Certifying the spin gap of a 12-site piece of the triangular lattice in the attractive Hubbard model

The sites, with one orbital each, lie on a triangular grid:

 1   2   3   4   5
       6       7   8   9
    10  11          12

The 16 nearest-neighbour bonds are 1–2–3–4–5, 7–8–9, 10–11, 2–6, 3–6, 4–7, 5–7, 5–8, 6–10, 6–11, 8–12 and 9–12. The Hamiltonian is H = −t Σ hᵢⱼ + U Σ nᵢ↑nᵢ↓, where hᵢⱼ = Σσ (c†ᵢσ cⱼσ + h.c.) hops along a bond. Here t = −1 and U = −2, so energies are in units of |t|.

For 10 electrons in this finite lattice model, E(S) is the lowest energy with total spin S. Which spin lies lowest, and by how much?

Bounds are rounded outwards (lower ones down, upper ones up). Gaps and percentages come from the rounded numbers.

The one-electron levels are −2.049, −1.677, −1.437, −1 (three times), −0.521, 0.314, 1.202, 1.605, 2.614 and 2.950, so 10 free electrons leave an open shell, with four in the three orbitals at −1. That level is spanned by |5⟩ − |7⟩, |10⟩ − |11⟩ and |9⟩ − |12⟩. Lieb's theorem for attraction gives a singlet ground state, but not the size of the gap. The table has the first four of the six possible spins.

S | multiplets | free electrons | E(S) ≤ (Lanczos vector)
0 | 169,884 | −14.33 | −20.157
1 | 283,140 | −14.33 | −19.071
2 | 141,570 | −13.85 | −17.782
3 | 30,030 | −12.10 | −15.022

The trial states suggest Δ = E(1) − E(0) ≈ 1.086, but a positive lower bound on Δ needs a lower bound on E(1) above −20.157. We minimize ⟨H⟩ over moments for which ⟨A†B⟩ is a positive semidefinite matrix, and verify the dual solution in interval arithmetic. The sector enters as ⟨A†Z⟩ = 0 for Z = Σnᵢ − 10 and the total Sᶻ − S and S⁺, which annihilate a multiplet's top state. Moments are averaged over the eight permutations of the sites that preserve H. Rung 0 draws A and B from 1, cᵢσ, nᵢ, nᵢ↑nᵢ↓, cᵢ↑cᵢ↓ and the spins Sᵢ, and each later rung adds a family, all together with adjoints, spin-rotated images and i ↔ j.

rung | added | moments | seconds | E(0) ≥ | E(1) ≥ | Δ ≥ | Δ ≤
0 | – | 288 and 525 | 0.3 | −24.327 | −22.327 | −2.170 | 5.256
1 | nᵢ↓cᵢ↑ on the 12 sites | 402 and 753 | 0.4 | −20.935 | −19.989 | 0.168 | 1.864
2 | c†ⱼ↓cᵢ↑cᵢ↓ on the 16 bonds | 911 and 1767 | 2.6 | −20.720 | −19.773 | 0.384 | 1.649
3 | nᵢcⱼ↑ on the 16 bonds | 1705 and 3341 | 16 | −20.279 | −19.306 | 0.851 | 1.208

Rung 1 is the first to prove Δ > 0, and the last bracket is 33% as wide as the expected gap. For the other spins, rung 1 without the condition on S⁺ gives E(S) ≥ −18.136 for all S ≥ 2. So the ground state is a singlet, and these bounds put every other spin at least 0.851 higher. The differences of each rung's two lower bounds, 0.946, 0.947 and 0.973 from rung 1 on, are only estimates. At rung 2, a rotation-invariant mixture with only ⟨S²⟩ ≥ 2 has 911 moments and gives E(1) ≥ −20.720, a loss of 0.947. Keeping Sᶻ = 1 but dropping the condition on S⁺ gives −19.773, with no loss at these digits.

Some uncertified moments at rung 3, beside the symmetry-averaged trial states', are:

moment | S = 0, optimum | S = 0, trial | S = 1, optimum | S = 1, trial
⟨Sᶻ₁⟩ | 0.000 | 0.000 | 0.036 | 0.008
⟨Sᶻ₂⟩ | 0.000 | 0.000 | 0.053 | 0.020
⟨Sᶻ₃⟩ | 0.000 | 0.000 | 0.046 | 0.017
⟨Sᶻ₄⟩ | 0.000 | 0.000 | 0.064 | 0.010
⟨Sᶻ₅⟩ | 0.000 | 0.000 | 0.096 | 0.013
⟨Sᶻ₆⟩ | 0.000 | 0.000 | 0.046 | 0.020
⟨Sᶻ₈⟩ | 0.000 | 0.000 | 0.060 | 0.013
⟨Sᶻ₉⟩ | 0.000 | 0.000 | 0.116 | 0.220
⟨h₁₂⟩ | −0.949 | −0.934 | −1.004 | −0.905
⟨h₂₃⟩ | −0.969 | −1.040 | −0.889 | −1.021
⟨h₂₆⟩ | −1.015 | −0.999 | −0.950 | −1.016
⟨h₃₄⟩ | −1.050 | −1.004 | −1.086 | −1.037
⟨h₃₆⟩ | −0.912 | −0.935 | −0.865 | −0.917
⟨h₄₅⟩ | −0.609 | −0.574 | −0.664 | −0.543
⟨h₅₇⟩ | −1.266 | −1.263 | −0.958 | −1.347
⟨h₅₈⟩ | −0.956 | −1.008 | −0.872 | −0.968
electrons per orbital at −1.677 | 1.920 | 1.938 | 1.901 | 1.920
electrons per orbital at −1.437 | 1.863 | 1.903 | 1.805 | 1.911
electrons per orbital at −1.000 | 1.282 | 1.297 | 1.207 | 1.317
electrons per orbital at −0.521 | 0.221 | 0.125 | 0.539 | 0.105

For other values of U the first rungs give these lower bounds on Δ.

U | E(0) ≤ | E(1) ≤ | difference | rung 1 | rung 2
−8 | −44.384 | −39.433 | 4.951 | 2.666 | 3.300
1 | −12.517 | −12.511 | 0.006 | −0.384 | −0.309
2 | −11.082 | −11.061 | 0.021 | −0.963 | −0.836
4 | −9.227 | −9.316 | −0.089 | −1.817 | −1.652
8 | −7.580 | −7.673 | −0.093 | −2.624 | −2.470
16 | −6.516 | −6.603 | −0.087 | −3.143 | −3.046